A quantum Hall bilayer at total filling 1 of graphene's N = 2 Landau level, with bare Coulomb repulsion

Spin-polarized electrons, half in each of two infinite planes, are confined to graphene's N = 2 Landau level, at total filling ν = 1, with no tunnelling. Lengths are in magnetic lengths ℓ, and energies in e²/ℓ. The pair potential is v(r) = 1/r, with transform v̂(k) = 2π/k. The level's form factor is F = 1 − (3/4)x + (1/16)x², with x = k². Between the layers it is v_o = v(√(r² + d²)), for separations d = 0.2, 0.8 and 2. We bound ε, the least interaction energy per particle less the uniform mean field, in this projected model.

Bounds are rounded outwards: lower ones and their terms down, and upper ones (the trial states' energies) up. Gaps and percentages come from the printed numbers.

A particle has on average aₘ ≥ 0 partners of relative angular momentum m in its own layer, and bₘ ≥ 0 in the other. The guiding centres Rⱼ have three nonnegative structure factors s = ⟨|Σⱼσⱼ exp(ik·Rⱼ)|²⟩/N, averaged over angles. In s₊, σ = 1 and the mean density's peak is removed; in s₋, σ = ±1 by layer; and in sₓ, σ flips the layer. With [f] = ∫s f exp(−x/2) dx, x = k² and Laguerre's Lₘ(x),

aₘ = 1 − 2(−1)ᵐ + ([Lₘ]₊ + [Lₘ]₋)/2, bₘ = 1 + ([Lₘ]₊ − [Lₘ]₋)/2, [Lₘ]ₓ = (−1)ᵐ(2 − bₘ).

The last relation holds because swapping a pair's labels is, by the statistics, swapping its positions. Likewise aₘ = 0 for even m. With U_± = F²(v̂ ± v̂_o)/(8π), ε = ε₀ + ([U₊]₊ + [U₋]₋)/2, where ε₀ = −½∫(U₊ + U₋) exp(−x/2) dx = −0.35495, rounded down. Since s ≥ 0, any W ≤ U has [W] ≤ [U], and any Y ≥ 0 has [Y] ≥ 0. A certificate is a W whose moment the constraints bound from below. Interval arithmetic proves each inequality for all x > 0.

d = 0.2.
W₊ = 0.01134L₀ + 0.007665L₂ + 0.006175L₃ + 0.00308L₄ + 0.000045L₅ = 0.028305 − 0.0464x + 0.04512x²/2 − 0.018945x³/6 + 0.003305x⁴/24 − 0.000045x⁵/120 ≤ U₊
W₋ = 0.01134L₀ + 0.007655L₂ + 0.006195L₃ + 0.00309L₄ + 0.000065L₅ = 0.028345 − 0.04658x + 0.04543x²/2 − 0.019205x³/6 + 0.003415x⁴/24 − 0.000065x⁵/120 ≤ U₋
Y = 0.00004L₀ − 0.00002L₃ + 0.00001L₄ − 0.00002L₅ = 0.00001 + 0.00012x − 0.0002x²/2 + 0.00018x³/6 − 0.00009x⁴/24 + 0.00002x⁵/120 ≥ 0

x | 0.5 | 1 | 1.9 | 3.5 | 8.4 | 9.6 | 15
U₊ | 0.2711 | 0.0444 | 0.0127 | 0.1666 | 0.1066 | 0.0240 | 1.371
W₊ | 0.0104 | 0.0014 | 0.0017 | 0.0274 | 0.0288 | 0.0075 | 0.4385
U₋ | 0.0191 | 0.0044 | 0.0017 | 0.0308 | 0.0301 | 0.0072 | 0.5058
W₋ | 0.0103 | 0.0014 | 0.0017 | 0.0274 | 0.0285 | 0.0071 | 0.4299
Y | 0.00005 | 0.0001 | 0.00004 | 0.00002 | 0.00004 | 0.0002 | 0.0173

So [W₊]₊ + [W₋]₋ − [Y]ₓ = 0.0632 − 0.05661ν + 0.00004b₀ + 0.00001b₂ + 0.01237a₃ + 0.00011a₅, and ε ≥ −0.35495 + 0.00329 = −0.35166.

d = 0.8.
W₊ = 0.025655L₀ − 0.000035L₁ + 0.016775L₂ + 0.013415L₃ + 0.006355L₄ + 0.00002L₅ − 0.000295L₆ + 0.000005L₇ = 0.061895 − 0.097545x + 0.09103x²/2 − 0.03331x³/6 + 0.002205x⁴/24 + 0.001645x⁵/120 − 0.00026x⁶/720 − 0.000005x⁷/5040 ≤ U₊
W₋ = 0.025715L₀ + 0.000035L₁ + 0.016845L₂ + 0.013525L₃ + 0.006365L₄ − 0.00002L₅ − 0.000405L₆ + 0.000005L₇ = 0.062065 − 0.097265x + 0.08944x²/2 − 0.03086x³/6 + 0.000365x⁴/24 + 0.002345x⁵/120 − 0.00037x⁶/720 − 0.000005x⁷/5040 ≤ U₋
Y = 0.00006L₀ − 0.00007L₁ + 0.00007L₂ − 0.00011L₃ + 0.00001L₄ + 0.00004L₅ + 0.00002L₆ = 0.00002 − 0.0001x + 0.0005x²/2 − 0.00073x³/6 + 0.00051x⁴/24 − 0.00016x⁵/120 + 0.00002x⁶/720 ≥ 0

x | 0.1 | 0.5 | 1 | 1.7 | 4.3 | 8.6 | 9.8 | 15.1
U₊ | 1.203 | 0.228 | 0.035 | 0.002 | 0.164 | 0.064 | 0.010 | 1.036
W₊ | 0.053 | 0.024 | 0.004 | 0.001 | 0.092 | 0.056 | 0.010 | 0.932
U₋ | 0.151 | 0.063 | 0.013 | 0.001 | 0.112 | 0.053 | 0.009 | 0.947
W₋ | 0.053 | 0.024 | 0.004 | 0.001 | 0.092 | 0.053 | 0.006 | 0.944
Y | 0.00001 | 0.00002 | 0.00007 | 0.0001 | 0.00002 | 0.005 | 0.009 | 0.024

So [W₊]₊ + [W₋]₋ − [Y]ₓ = 0.13952 − 0.12379ν + 0.02694a₃ + 0.00013b₆ + 0.00001a₇, and ε ≥ −0.3550 + 0.0078 = −0.3472.

d = 2.
W₊ = 0.0287L₀ + 0.0187L₂ + 0.0151L₃ + 0.007L₄ − 0.0005L₆ = 0.069 − 0.1077x + 0.0985x²/2 − 0.0331x³/6 − 0.0005x⁴/24 + 0.003x⁵/120 − 0.0005x⁶/720 ≤ U₊
W₋ = W₊ ≤ U₋

x | 0.6 | 1 | 1.6 | 4.3 | 8.5 | 15.2
U₊ | 0.1283 | 0.0277 | 0.0003 | 0.1400 | 0.0635 | 1.047
W₊ | 0.0209 | 0.0050 | 0.0003 | 0.1031 | 0.0625 | 1.045
U₋ | 0.0833 | 0.0211 | 0.0003 | 0.1357 | 0.0631 | 1.046

So [W₊]₊ + [W₋]₋ = 0.1552 − 0.138ν + 0.0302a₃, and ε ≥ −0.3550 + 0.0086 = −0.3464.

Upper bounds come from Hartree–Fock states. In a coherent one every electron is in the layers' even superposition, and in a staggered one each layer has its own shifted copy of the pattern.

State | d = 0.2 | d = 0.8 | d = 2
coherent uniform occupation | −0.3334 | −0.294 | −0.257
staggered stripes | −0.3066 (period 10.3) | −0.299 (period 6) | −0.297 (period 5.7)
staggered triangular Wigner crystal | −0.2783 | −0.274 | −0.273
staggered square Wigner crystal | −0.2845 | −0.279 | −0.276
staggered square crystal of 2-particle bubbles | −0.2975 | −0.297 | −0.297

Optimized lower bounds follow, first from the pair constraints up to a given m, and last with one group of them left out.

Constraints | d = 0.2 | d = 0.8 | d = 2 | Time
s ≥ 0 alone | −0.3550 | −0.355 | −0.355 | –
m ≤ 1 | −0.3550 | −0.355 | −0.355 | 0.09 s
m ≤ 3 | −0.3544 | −0.354 | −0.354 | 0.2 s
m ≤ 5 | −0.3516 | −0.349 | −0.349 | 0.2 s
m ≤ 7 | −0.3512 | −0.348 | −0.347 | 0.2 s
m ≤ 11 | −0.3512 | −0.347 | −0.347 | 0.4 s
m ≤ 15 | −0.3512 | −0.347 | −0.347 | 0.5 s
m ≤ 19 | −0.3512 | −0.347 | −0.347 | 0.7 s
m ≤ 19 without the statistics' zeros | −0.3512 | −0.348 | −0.348 | –
m ≤ 18 without aₘ ≥ 0 | −0.3542 | −0.354 | −0.354 | –
m ≤ 19 without bₘ ≥ 0 | −0.3512 | −0.347 | −0.347 | –
m ≤ 19 without sₓ ≥ 0 | −0.3512 | −0.347 | −0.347 | –

With gaps relative to the best trial energy:
At d = 0.2, −0.3512 ≤ ε ≤ −0.3334 (5.3%).
At d = 0.8, −0.347 ≤ ε ≤ −0.299 (16%), so the coherent uniform state (Halperin's 111) isn't the ground state.
At d = 2, −0.3464 ≤ ε ≤ −0.297 (17%), so the coherent uniform state (Halperin's 111) isn't the ground state.

The first amplitudes at the relaxations' optima are uncertified, and 0 means under 0.0005.

m | 0 | 1 | 2 | 3 | 4 | 5 | 6 | 7
pseudopotential Vₘ in a layer | 0.545 | 0.400 | 0.394 | 0.346 | 0.291 | 0.244 | 0.218 | 0.199
d = 0.2, Vₘ across | 0.508 | 0.391 | 0.371 | 0.329 | 0.282 | 0.243 | 0.217 | 0.198
d = 0.2, aₘ | 0 | 1.52 | 0 | 0 | 0 | 4.86 | 0 | 2.07
d = 0.2, bₘ | 0.03 | 2.25 | 0.87 | 2.60 | 0.56 | 0 | 0 | 0.17
d = 0.8, Vₘ across | 0.418 | 0.353 | 0.321 | 0.288 | 0.257 | 0.231 | 0.210 | 0.194
d = 0.8, aₘ | 0 | 1.76 | 0 | 0 | 0 | 3.29 | 0 | 3.63
d = 0.8, bₘ | 0.01 | 2.21 | 0.12 | 3.78 | 0.13 | 0.81 | 0 | 0
d = 2, Vₘ across | 0.305 | 0.276 | 0.253 | 0.233 | 0.216 | 0.201 | 0.188 | 0.177
d = 2, aₘ | 0 | 1.82 | 0 | 0 | 0 | 3.00 | 0 | 3.80
d = 2, bₘ | 0.001 | 2.17 | 0.07 | 3.81 | 0.29 | 0.81 | 0 | 0.10